Two-sided Dirac bounds for a muon bound to a uniformly charged U nucleus

In the continuum in three dimensions (ħ = c = 1, unit mass), the radial Dirac equations are G′ + κG/r = (1 + E − V)F and F′ − κF/r = (1 − E + V)G, with V = −0.672(3 − r²/16)/8 for r < 4 and −0.672/r beyond. This models a fixed nucleus with Z = 92, with rounded parameters and no other forces, and mc² is taken as 105.7 MeV. Bound the lowest level above −1 for κ = −3 (3d5/2), κ = 2 (3d3/2) and κ = −4 (4f7/2). Errors are relative to the binding energy 1 − E.

Bounds are rounded outwards (lower ones down, upper ones up). Errors come from the printed numbers.

Eliminating F shows that Q = ∫[(G′ + κG/r)²/(1 + E − V) + (1 − E + V)G²] dr vanishes on an eigenfunction. Its denominator is positive for E > −1, as V ≤ 0. Completing the square with any guess y(r) for −F/G gives Q ≥ ∫(1 + y²)(L − E)G² dr, where L = V + (1 − y² + y′ − 2κy/r)/(1 + y²). So E ≥ inf L. Since Q falls as E rises, any G with Q < 0 at a trial energy under 1 puts a level below it (Talman's minimax). Averages are taken in G². From a simple start, and with coefficients from convex optimization, each step adds the term that does best and can be rounded and proved in interval arithmetic, with near ties going to the shorter formula. A few of the others, picked by rank, are compared with it, using unrounded and uncertified optima. The tables give L at a few radii, the lower bound's error, and the time to round and prove it. Errors are measured from the middle of a validated node count's interval.

Take κ = −3 (3d5/2). As V ≥ −0.672/r, E ≥ √(1 − (0.672/3)²) ≥ 0.974589 (0.16%).
1. With y = 0.11344, y′ + 6y/r = 0.68064/r and L ≥ 0.974587, tightest at r ≈ 4.0.
A node count gives 0.97462863 < E < 0.97462864.
step | L(5) | L(9.5) | L(15) | L(21) | L(30) | error | time
1 | 0.974588 | 0.974589 | 0.974589 | 0.974589 | 0.974589 | 0.16% | 9 ms
G = r³ e^(−0.23r) has ⟨V⟩ ≈ −0.051480331 and ⟨0.23²/(1.974632 − V)⟩ ≈ 0.026112324, whose sum is below −0.025368, so E ≤ 0.974632 (0.013%). G = r^2.99 e^(−0.228r) has ⟨V⟩ ≈ −0.051203761 and ⟨(0.01/r + 0.228)²/(1.9746311 − V)⟩ ≈ 0.025834832, whose sum is below −0.0253689, so E ≤ 0.9746311 (0.0097%). The Schrödinger equation gives about 0.974943, rest mass included, which these bounds exclude even without the node count.

Take κ = 2 (3d3/2).
1. With y = −2.246/r + 0.1, y′ − 4y/r = 11.23/r² − 0.4/r and L ≥ 0.97323, tightest at r ≈ 12.
2. Adding r/(25 + r²) removes 89% of the error. That gain would be 96% as large with e^(−0.1r). With y = −2.202/r + 0.1134 − 0.2465r/(25 + r²), y′ − 4y/r = 11.01/r² − 0.4536/r + 1.2325(15 + r²)/(25 + r²)² and L ≥ 0.973923, tightest at r ≈ 4.0.
A node count gives 0.97400848 < E < 0.97400849.
step | L(5) | L(9) | L(14) | L(21) | L(30) | error | time
1 | 0.97730 | 0.97371 | 0.97334 | 0.97432 | 0.97548 | 3.0% | 80 ms
2 | 0.974249 | 0.973937 | 0.973940 | 0.973941 | 0.973986 | 0.33% | 0.2 s
G = r³ e^(−0.24r) has ⟨V⟩ ≈ −0.05370920 and ⟨(5/r − 0.24)²/(1.974024 − V)⟩ ≈ 0.02773288, whose sum is below −0.025976, so E ≤ 0.974024 (0.060%). G = r^2.92 e^(−0.23r) has ⟨V⟩ ≈ −0.052879030 and ⟨(4.92/r − 0.23)²/(1.974014 − V)⟩ ≈ 0.026892954, whose sum is below −0.025986, so E ≤ 0.974014 (0.021%).

Take κ = −4 (4f7/2). As V ≥ −0.672/r, E ≥ √(1 − (0.672/4)²) ≥ 0.98578699 (0.00078%).
1. With y = 0.0846012 + 0.00000789595e^(−r), y′ + 8y/r = 0.6768096/r + 0.00000789595(8/r − 1)e^(−r) and L ≥ 0.98578697, tightest at r ≈ 6.0.
A node count gives 0.985787100 < E < 0.985787101.
step | L(10) | L(17) | L(25) | L(36) | L(50) | error | time
1 | 0.98578699 | 0.98578699 | 0.98578700 | 0.98578700 | 0.98578700 | 0.00092% | 0.1 s
G = r⁴ e^(−0.17r) has ⟨V⟩ ≈ −0.0285599059 and ⟨0.17²/(1.9857876 − V)⟩ ≈ 0.0143474857, whose sum is below −0.0142124, so E ≤ 0.9857876 (0.0035%). G = r^3.94 e^(−0.168r) has ⟨V⟩ ≈ −0.02865369568 and ⟨(0.06/r + 0.168)²/(1.9857872 − V)⟩ ≈ 0.01444081190, whose sum is below −0.0142128, so E ≤ 0.9857872 (0.00070%).

Without the node counts, the best bounds above put E(2) − E(−3) between −0.075 and −0.060 MeV, which fixes the sign of this spin–orbit splitting, and E(−4) − E(2) between 1.2444 and 1.2541 MeV.